The equation of state of the Hubbard model on the chain of linked squares

Spin-½ electrons move on an infinite one-dimensional lattice with sites A, B, C and D in each cell. Each cell's bonds, with the far end's cell offset in brackets, are of two types:
  α (in squares): A–B, A–C, B–D, C–D, with t = 1
  β (links): D–A(1), with t = 0.5
Coordination numbers are 3 for A and D, and 2 for B and C.

  H = −Σ_bonds t T_ij + Σ_sites U d_i,

with T_ij = Σ_σ (c†_iσ c_jσ + h.c.), n_i = n_i↑ + n_i↓ and d_i = n_i↑ n_i↓. Here U = 4. Let e(n) be the ground-state energy per site at n electrons per site. What do bounds on it prove about the chemical potential, the charge gap at n = 1/2 and phase separation?

Bounds are rounded outwards (lower ones down, upper ones up), and the lines' intercepts down. Percentages come from the printed numbers.

Lower bounds come from Anderson's argument. In a symmetry-averaged state equivalent terms have equal means, so one cell of H − μ Σ n_i has the same mean as any cluster operator h with the same total coefficient for each type of term. That mean is at least the lowest level of h over all particle numbers. The equivalent sites are A ~ D and B ~ C. The coefficients are optimized on the sites B0 C0 D0 A1, and then on A0 B0 C0 D0 A1 B1 C1 D1, there with T_ij and S_i·S_j allowed on further pairs (S_i the spin at i), in 2 s a point. Sites are named by position, so B1 is site B of cell 1. Upper bounds are from matrix-product states of bond dimension up to 56. The gap between the two is given relative to the energy that the upper bound gains over uncorrelated sites, filled at random so as to minimize just the on-site terms.

At n = 1/2, with sites numbered from 1 as listed, the coefficients on four sites, at μ = −0.92, round to
  h = −4(T_13 + T_23)/2 − 0.5 T_34 + 8.08 d_3 − 0.08 d_4 + 8(d_1 + d_2)/2 + 1.92 n_3 − 0.08 n_4 + 1.84(n_1 + n_2)/2.
With 0, 1, 2, … electrons the lowest levels are about 0.00, −1.52, −2.051, −2.037, −1.98, 0.18, 4.56, 12.08, 23.36. The proved minimum gives e ≥ [−2.0510 − 0.92 × 2]/4 ≥ −0.9728.

The table's other lower bounds, including all those on 8 sites, come from separate certificates that are not shown. Unless stated otherwise, what follows uses the better lower bound in each row. Each certificate holds at every density, as a line of slope μ below e(n).
n | lower bound, 4 sites | lower bound, 8 sites | upper bound | uncorrelated sites | gap | the better bound's line
1/8 | −0.2833 | −0.2832 | −0.2761 | 0 | 2.6% | −0.0232 − 2.08n
1/4 | −0.5664 | −0.5379 | −0.5227 | 0 | 2.9% | −0.1227 − 1.661n
1/2 | −0.9728 | −0.8806 | −0.8718 | 0 | 1.0% | −0.7196 − 0.322n
5/8 | −1.0624 | −0.8463 | −0.8263 | 0 | 2.4% | −1.1951 + 0.558n
3/4 | −1.0184 | −0.7620 | −0.7431 | 0 | 2.5% | −1.2863 + 0.699n
1 | −0.7798 | −0.5517 | −0.5427 | 0 | 1.7% | −2.9737 + 2.422n
5/4 | −0.0184 | 0.2380 | 0.2569 | 1.0000 | 2.5% | −3.887 + 3.3n
Exactly, e(0) = 0 and e(2) = 4.

Since e is convex, its slopes on either side of n lie between those of any chords to a lower and a higher density. The best chords give:
  n = 1/8: μ ≥ (−0.2832 − 0)/0.125 ≥ −2.27 and μ ≤ (−0.5227 + 0.2832)/0.125 ≤ −1.91
  n = 1/4: μ ≥ (−0.5379 + 0.2761)/0.125 ≥ −2.10 and μ ≤ (−0.8718 + 0.5379)/0.25 ≤ −1.33
  n = 1/2: μ ≥ (−0.8806 + 0.5227)/0.25 ≥ −1.44 and μ ≤ (−0.8263 + 0.8806)/0.125 ≤ 0.44
  n = 5/8: μ ≥ (−0.8463 + 0.8718)/0.125 ≥ 0.20 and μ ≤ (−0.5427 + 0.8463)/0.375 ≤ 0.81
  n = 3/4: μ ≥ (−0.7620 + 0.8263)/0.125 ≥ 0.51 and μ ≤ (−0.5427 + 0.7620)/0.25 ≤ 0.88
  n = 1: μ ≥ (−0.5517 + 0.7431)/0.25 ≥ 0.76 and μ ≤ (0.2569 + 0.5517)/0.25 ≤ 3.24
  n = 5/4: μ ≥ (0.2380 + 0.5427)/0.25 ≥ 3.12 and μ ≤ (4 − 0.2380)/0.75 ≤ 5.02
The charge gap at n = 1/2, the jump of the slope, is at most 0.44 + 1.44 = 1.88. Chords cannot show that it is positive.

If two densities coexist, e is linear between them. That rules out these pairs, and any that enclose them:
  0 and 1/4: mixed with weights 1/2 and 1/2, they have energy at least −0.2690, but e(1/8) ≤ −0.2761;
  1/8 and 1/2: mixed with weights 2/3 and 1/3, they have energy at least −0.4824, but e(1/4) ≤ −0.5227;
  1/4 and 5/8: mixed with weights 1/3 and 2/3, they have energy at least −0.7435, but e(1/2) ≤ −0.8718;
  1/2 and 3/4: mixed with weights 1/2 and 1/2, they have energy at least −0.8213, but e(5/8) ≤ −0.8263;
  3/4 and 5/4: mixed with weights 1/2 and 1/2, they have energy at least −0.2620, but e(1) ≤ −0.5427;
  1 and 2: mixed with weights 3/4 and 1/4, they have energy at least 0.5862, but e(5/4) ≤ 0.2569.

At a given μ the density minimizes e − μn. A line a + sn and a trial value Φ of e − μn then require a + (s − μ)n ≤ Φ.
  At μ = −1 the state with n = 1/2 reaches −0.3718, so n ≥ (−0.3718 + 0.1227)/(−1.661 + 1) ≥ 0.37 and n ≤ (−0.3718 + 0.7196)/(−0.322 + 1) ≤ 0.52.
  At μ = 0 the state with n = 1/2 reaches −0.8718, so n ≥ (−0.8718 + 0.7196)/(−0.322) ≥ 0.47 and n ≤ (−0.8718 + 1.1951)/0.558 ≤ 0.58.
  At μ = 1 the state with n = 1 reaches −1.5427, so n ≥ (−1.5427 + 1.2863)/(0.699 − 1) ≥ 0.85 and n ≤ (−1.5427 + 2.9737)/(2.422 − 1) ≤ 1.01.
  At μ = 2 the state with n = 1 reaches −2.5427, so n ≥ (−2.5427 + 1.2863)/(0.699 − 2) ≥ 0.96 and n ≤ (−2.5427 + 2.9737)/(2.422 − 2) ≤ 1.03.